A massless particle in a potential that changes its power: local-energy bounds for a nonlocal operator

In the continuum in three dimensions (ħ = c = 1), H = |p| + V(r), where |p| = √(−∇²) and V = 30(1 + r²)^(3/2). Bound the lowest level E for ℓ = 0, ℓ = 1 and ℓ = 3. Gaps are relative to the kinetic energy.

Bounds are rounded outwards (lower ones down, upper ones up). Gaps come from the printed numbers.

Dividing out r^ℓ turns each sector into the radial problem in D = 3 + 2ℓ dimensions. The kernel of |p| is negative off the diagonal, so Barta's inequality survives: E ≥ inf L, with L = V + (|p|ψ)/ψ, for any positive ψ. Take ψ = z^h Q(z), with z = a²/(a² + r²), h = (D + 1)/2 and a polynomial Q. Since z^h is the Poisson kernel, |p| acts on it by a derivative in a, and further derivatives give |p|z^(h+j) = z^h Tⱼ(z)/a, with T₀ = 2hz − 1 and Tⱼ₊₁ = Tⱼ + [Tⱼ/2 − (1 − z)(hTⱼ + zTⱼ′)]/(h + j). For each number of terms, a is chosen anew and linear programs choose Q, which is rounded to integers, and interval arithmetic proves each infimum. The tables show L at a few radii, the Ritz upper bound from the same functions, and the gap between the two bounds.

For ℓ = 0, D = 3, and the recursion starts with T₀ = −1 + 4z, T₁ = −1/4 − 2z + 6z², T₂ = −1/8 − z/2 − 3z² + 8z³ and T₃ = −5/64 − z/4 − 3z²/4 − 4z³ + 10z⁴.
- a = 0.3 and Q = 1 give L = V + (−10 + 40z)/3 ≥ 37.3, tightest at r ≈ 0.27. This ψ has ⟨|p|⟩ = 5 and ⟨V⟩ ≈ 34.3934.
- a = 0.4 and Q = 1 + 8z give L = V + (−15 − 60z + 240z²)/(2Q) ≥ 37.72, tightest at r ≈ 0.26.
- a = 0.6 and Q = 12 − 53z + 65z² give L = V + (−275 + 4860z − 20520z² + 20800z³)/(24Q) ≥ 38.303, tightest at r ≈ 0.23.
- a = 0.5 and Q = 6 − 41z + 90z² − 38z³ give L = V + (−129 + 2256z − 15600z² + 27904z³ − 12160z⁴)/(16Q) ≥ 38.349, tightest at r ≈ 0 and 0.28.
- a = 0.5 and Q = 1 + 2093z − 16423z² + 47753z³ − 42839z⁴ + 12829z⁵ give L ≥ 38.3817, tightest at r ≈ 0.15 and 0.33.
terms | L(0.04) | L(0.12) | L(0.25) | L(0.5) | L(1.2) | lower | upper | gap | lower bound's time
1 | 39.84 | 38.81 | 37.39 | 42.12 | 111.79 | 37.3 | 39.394 | 37% | 7 ms
2 | 39.09 | 38.56 | 37.74 | 41.70 | 109.18 | 37.72 | 38.463 | 13% | 90 ms
3 | 38.437 | 38.373 | 38.306 | 38.475 | 114.79 | 38.303 | 38.4976 | 3.5% | 0.1 s
4 | 38.355 | 38.380 | 38.354 | 38.599 | 112.51 | 38.349 | 38.3994 | 0.89% | 0.2 s
6 | 38.4005 | 38.3832 | 38.3856 | 38.4368 | 101.35 | 38.3817 | 38.38862 | 0.12% | 0.3 s
With up to eight terms Ritz reaches 38.38838, which leaves a gap of 0.12% of the kinetic energy, itself about 5.64.

For ℓ = 1, D = 5, and the recursion starts with T₀ = −1 + 6z, T₁ = −1/6 − 2z + 8z², T₂ = −1/16 − 3z/8 − 3z² + 10z³ and T₃ = −1/32 − 3z/20 − 3z²/5 − 4z³ + 12z⁴.
- a = 0.4 and Q = 1 give L = V + (−5 + 30z)/2 ≥ 41.13, tightest at r ≈ 0.26. This ψ has ⟨|p|⟩ = 25/4 and ⟨V⟩ ≈ 37.7981.
- a = 0.3 and Q = 8 − 5z give L = V + (−215 + 1740z − 1200z²)/(9Q) ≥ 41.3, tightest at r ≈ 0.31.
- a = 0.6 and Q = 17 − 77z + 94z² give L = V + (−1205 + 26490z − 107760z² + 112800z³)/(72Q) ≥ 41.96, tightest at r ≈ 0.29.
- a = 0.5 and Q = 18 − 132z + 301z² − 142z³ give L = V + (−415 + 11217z − 74952z² + 143120z³ − 68160z⁴)/(20Q) ≥ 41.992, tightest at r ≈ 0.33.
- a = 0.5 and Q = 5 + 257z − 2303z² + 6794z³ − 6613z⁴ + 2159z⁵ give L ≥ 42.0646, tightest at r ≈ 0.36 and 0.63.
terms | L(0.05) | L(0.15) | L(0.3) | L(0.6) | L(1.5) | lower | upper | gap | lower bound's time
1 | 42.38 | 41.67 | 41.24 | 49.70 | 174.3 | 41.13 | 44.049 | 36% | 7 ms
2 | 42.23 | 42.38 | 41.31 | 48.93 | 173.6 | 41.3 | 42.573 | 16% | 80 ms
3 | 42.36 | 42.17 | 41.97 | 42.03 | 177.0 | 41.96 | 42.184 | 2.8% | 0.1 s
4 | 42.038 | 42.127 | 42.003 | 42.478 | 176.4 | 41.992 | 42.0900 | 1.2% | 0.2 s
6 | 42.199 | 42.0757 | 42.0711 | 42.0888 | 173.4 | 42.0646 | 42.0772 | 0.15% | 0.3 s
With up to eight terms Ritz reaches 42.0768, which leaves a gap of 0.15% of the kinetic energy, itself about 8.13.

For ℓ = 3, D = 9, and the recursion starts with T₀ = −1 + 10z, T₁ = −1/10 − 2z + 12z², T₂ = −1/40 − z/4 − 3z² + 14z³ and T₃ = −1/112 − z/14 − 3z²/7 − 4z³ + 16z⁴.
- a = 0.4 and Q = 1 give L = V + (−5 + 50z)/2 ≥ 47.32, tightest at r ≈ 0.36. This ψ has ⟨|p|⟩ = 45/4 and ⟨V⟩ ≈ 37.62703.
- a = 0.5 and Q = 1 + 3769z give L = V + (−3779 − 75280z + 452280z²)/(5Q) ≥ 47.46, tightest at r ≈ 0.33.
- a = 0.6 and Q = 6 − 29z + 37z² give L = V + (−161 + 4350z − 18360z² + 20720z³)/(24Q) ≥ 48.01, tightest at r ≈ 0.37.
- a = 0.6 and Q = 13 − 63z + 94z² − 34z³ give L = V + (−2449 + 65780z − 286560z² + 406560z³ − 152320z⁴)/(168Q) ≥ 48.088, tightest at r ≈ 0.32.
- a = 0.8 and Q = 240 − 1753z + 4727z² − 5352z³ + 1568z⁴ + 843z⁵ give L ≥ 48.176, tightest at r ≈ 0.32 and 0.52.
terms | L(0.06) | L(0.2) | L(0.4) | L(0.8) | L(2) | lower | upper | gap | lower bound's time
1 | 52.11 | 49.32 | 47.48 | 65.51 | 333.9 | 47.32 | 48.878 | 13% | 7 ms
2 | 49.62 | 48.28 | 47.79 | 65.04 | 329.4 | 47.46 | 48.338 | 7.1% | 80 ms
3 | 49.40 | 48.65 | 48.03 | 62.10 | 336.3 | 48.01 | 48.257 | 2.0% | 0.2 s
4 | 48.432 | 48.215 | 48.152 | 66.28 | 336.3 | 48.088 | 48.213 | 1.0% | 0.2 s
6 | 48.346 | 48.230 | 48.188 | 48.749 | 337.4 | 48.176 | 48.1981 | 0.18% | 1.2 s
With up to eight terms Ritz reaches 48.1967, which leaves a gap of 0.17% of the kinetic energy, itself about 12.3.

The step from ℓ = 0 to ℓ = 1 is between 3.676 and 3.696.